Diffusion coefficient of an exclusion process with longer or concerted jumps

Each site of an infinite chain is empty (0) or holds a particle (1). Strings of adjacent sites change at these rates:
0100 ⇌ 0010: 2 both ways
1101 ⇌ 1011: 2 both ways
1000 ⇌ 0001: 2 both ways
110 ⇌ 011: 1/2 both ways
In equilibrium the sites are independent, and 0, 1 have probabilities 1/3, 2/3. Particles are conserved, so there is no gap: if nothing else is conserved, hydrodynamics predicts that a wave of small wave number k relaxes at the rate Dk². Bound the Green–Kubo coefficient D.

Bounds are rounded outwards (lower ones down, upper ones up). Percentages come from the printed bounds, and the one after “at least” is rounded down.

The density is 2/3, and the particle number's variance per site is χ = 2/9. By the Varadhan–Spohn formula, Dχ is the infimum of ΣPc(d + δG)². The sum is over the forward moves, of probability P, rate c and particle displacement d, and δG is the change in any weighted count G of local patterns. G = 0 gives Dχ ≤ (2/81)(2) + (8/81)(2) + (2/81)(2)(9) + (4/27)(1/2)(4) = 80/81, so D ≤ 40/9.

Upper bounds. Let N count a pattern, with * for any site. Scaling one count optimally removes b²/A, where b = ΣPc·d·δG and A = ΣPc·δG². For G = N(1*11) − N(11*1), the flux Pc splits by (d, δG) as (1, 0): 1124/6561, (1, 1): 416/6561, (1, 2): 80/6561, (2, −2): 8/19683, (2, −1): 184/19683, (2, 0): 358/6561, (2, 1): 184/19683, (2, 2): 8/19683, (3, −2): 64/59049, (3, −1): 608/59049, (3, 0): 524/19683, (3, 1): 608/59049, (3, 2): 64/59049. The distinct gains from a pattern of up to 4 sites that contains no 0, alone or less its mirror image:
G | b | A | D ≤
N(1*11) | 32/729 | 1144/6561 | 4.395
N(1*11) − N(11*1) | 64/729 | 1072/6561 | 4.233

Lower bounds. Take other reversible rates a, of either sign, on the same moves, such that forward minus backward rates in a window equal h(window less its last site) − h(window less its first). Then ΣPa·δG = 0 for every G, and Cauchy–Schwarz gives Dχ ≥ (ΣPad)²/Σ(Pa²/c).
With each rule padded to 4 sites (an odd extra site goes on the right), take a = −1 for 0100→0010, 1 for 1101→1011, 6 for 1000→0001, 1 for 1100→0110, 1 for 1101→0111. Then h = 6[**1] + 5[*1*] − 5[*11] + 6[1**] − 7[1*1] − 4[11*] + 6[111], where brackets test a pattern. So Dχ ≥ (22/27)²/(65/81), and D ≥ 242/65.
With each rule padded to 6 sites (an odd extra site goes on the right), take a = 6 for 001000→000100, 1 for 001001→000101, 1 for 101000→100100, −4 for 101001→100101, 4 for 011010→010110, 5 for 011011→010111, 5 for 111010→110110, 6 for 111011→110111, 14 for 010000→000010, 19 for 010001→000011, 19 for 110000→100010, 24 for 110001→100011, 4 for 011000→001100, 4 for 011001→001101, 4 for 011010→001110, 4 for 011011→001111, 4 for 111000→101100, 4 for 111001→101101, 3 for 111010→101110, 3 for 111011→101111. Then h = 14[***1*] + 5[***11] + 20[**1**] − 5[**1*1] − 15[**11*] + 14[*1***] + 5[*1**1] − 13[*1*1*] − 10[*1*11] − 11[*11**] + 14[*111*] + 5[*1111] − 5[1***1] + 5[1**1*] − 5[1*1**] + 10[1*1*1] − 4[1*111] + 5[11***] − 10[11*1*] + 4[11*11] − 5[111*1] + 5[1111*]. So Dχ ≥ (752/243)²/(2624/243), and D ≥ 3.990.

Optimizing over all patterns, or all such rates, within a window:
sites | independent choices of a | D ≥ | D ≤ | seconds
2 | – | – | 4.445 | <0.01
3 | – | – | 4.445 | <0.01
4 | 3 | 3.733 | 4.233 | 0.01
5 | – | – | 4.213 | 0.03
6 | 6 | 3.998 | 4.178 | 0.1
7 | – | – | 4.169 | 0.4
8 | 17 | 4.046 | 4.161 | 2
10 | 58 | 4.102 | – | 1

So 4.102 ≤ D ≤ 4.161, a width of 1.4% of the upper bound. The uncorrelated estimate G = 0 is too high by at least 6.8%. With the same rates at other densities (a on 8 sites, G on 7):
density | bound from G = 0 | D ≥ | D ≤
2/11 | 13.82 | 13.66 | 13.73
2/5 | 8.320 | 7.879 | 8.039
6/7 | 3.592 | 3.484 | 3.508
18/19 | 3.746 | 3.728 | 3.732